Closed-form bounds for [30]annulene in the Hubbard model

The molecule is C₃₀H₃₀, with the SMILES C1=CC=CC=CC=CC=CC=CC=CC=CC=CC=CC=CC=CC=CC=CC=C1. Its 30 carbons, numbered in that order, have one π orbital each, and the 30 bonds are 1–2–…–30 and 1–30. The Hamiltonian is H = −t Σ hᵢⱼ + U Σ nᵢ↑nᵢ↓, where hᵢⱼ = Σσ (c†ᵢσ cⱼσ + h.c.) hops along a bond. Here t = 1 and U = 2, so energies are in units of t.

We bracket E₀, the lowest energy of this finite lattice model with 30 π electrons, from the bond graph and its spectrum. Working figures are rounded, while bounds come from interval arithmetic.

Bounds are rounded outwards (lower ones down, upper ones up), and working figures to the nearest. Gaps and percentages come from the printed bounds, and a percentage after “at least” is rounded down.

The graph is bipartite, with the 15 atoms 1, 3, 5, 7, 9, 11, 13, 15, 17, 19, 21, 23, 25, 27 and 29 on one sublattice and 15 on the other, so by Lieb's theorem the ground state has spin 0. Its adjacency matrix A has no zero eigenvalues, and the eigenvalues are ±x, where y = x² solves y¹⁵ − 30y¹⁴ + 405y¹³ − … − 4 = 0. So x = 2, 1.95630 (twice), 1.82709 (twice), 1.61803 (twice), 1.33826 (twice), 1 (twice), 0.61803 (twice) and 0.20906 (twice). Dropping the repulsion gives E₀ ≥ −2Σx ≥ −38.268.

Langer and Mattis's bound splits H − 15 by spin, into two copies of Tσ + 0.5Σsᵢ(nᵢσ − ½), where Tσ is one spin's hopping and sᵢ = 2nᵢ,−σ − 1 = ±1 is conserved. With s the diagonal matrix of those signs, each is at least −½tr√(A² + 0.25 − 0.5(As + sA)). Changing sign on one sublattice reverses only the last term, so by concavity it can be dropped:
E₀ ≥ 15 − tr√(A² + 0.25) ≈ 15 − 2(2.0616 + 2×2.0192 + 2×1.8943 + 2×1.6935 + 2×1.4286 + 2×1.1180 + 2×0.7950 + 2×0.5419) = −27.0852, and the certified bound is E₀ ≥ −27.086.

Counting closed walks avoids the eigenvalues. From tr A² = 60, Jensen's inequality gives E₀ ≥ 15 − 30√(2 + 0.25) ≥ −30.000. The graph has 30 bonds, 30 two-bond paths and 30 three-bond paths, so tr A⁴ = 2×30 + 4×30 = 180 and tr A⁶ = 2×30 + 12×30 + 6×30 = 600. The Gauss rule with these moments of y = x² has nodes at the roots of y² − 4y + 2, 0.5858 and 3.4142, with weights 15.0000 and 15.0000. It can only overestimate √(y + 0.25), whose fourth derivative is negative, so E₀ ≥ −27.427, which recovers 88% of the 2.914 that Jensen lost.

For upper bounds, let the two spins fill the negative levels of −A with opposite staggered potentials ±Δ. At Δ = 0.3, with ω = √(x² + Δ²), each eigenvalue ±x contributes −x²/ω to the hopping energy and Δ/ω to the total staggered moment.

x | eigenvalues | ω | x²/ω | Δ/ω
2.00000 | 2 | 2.0224 | 1.9778 | 0.1483
1.95630 | 4 | 1.9792 | 1.9337 | 0.1516
1.82709 | 4 | 1.8516 | 1.8029 | 0.1620
1.61803 | 4 | 1.6456 | 1.5909 | 0.1823
1.33826 | 4 | 1.3715 | 1.3058 | 0.2187
1.00000 | 4 | 1.0440 | 0.9579 | 0.2874
0.61803 | 4 | 0.6870 | 0.5560 | 0.4367
0.20906 | 4 | 0.3657 | 0.1195 | 0.8203

The hopping energy is −37.0224, and the moment per atom is m = 0.31109. Each atom's double occupancy is (1 − mᵢ²)/4, and uneven moments only lower the total, so this spin-density wave's repulsion is at most 15(1 − m²) ≈ 13.5483, and E₀ ≤ −23.474. A self-consistent unrestricted determinant reaches −23.479.

The free determinant Φ can also be mixed with Σ(nᵢ↑ − ½)(nᵢ↓ − ½)Φ. Φ's bond orders pᵢⱼ = (sign A)ᵢⱼ are 0.638 (1–2) up to symmetry. Before rounding, they have Σp⁴ = 5.0444 over all pairs and Σp³ = 7.7829 over bonds. By Wick's theorem the new state has norm² v = (30 + 2×5.0444)/16 = 2.5056, and lies (38.2671 + 2×7.7829)/(4v) = 5.3713 above Φ. This two-state mixture has about −23.2671 + 2.68565 − √(2.68565² + 4v), and gives E₀ ≤ −24.732.

With the two-state mixture, −27.086 ≤ E₀ ≤ −24.732, a gap of 9.5% of that state's binding energy from separate atoms. A matrix-product state of bond dimension 200 reaches −25.344, so at least 25% of that gap is on the upper side. Redoing the closed-form constructions at other U, with Δ retuned (to 0, the free determinant, for U ≤ 1), gives:

U | E₀ ≥ | ≤ spin-density wave | ≤ two-state mixture | gap to the best of these
0.5 | −34.820 | −34.517 | −34.631 | 0.55%
1 | −31.885 | −30.767 | −31.198 | 2.2%
4 | −20.329 | −14.070 | −12.459 | 44%
8 | −12.961 | −7.382 | 11.474 | 76%
16 | −7.181 | −3.735 | 58.951 | 92%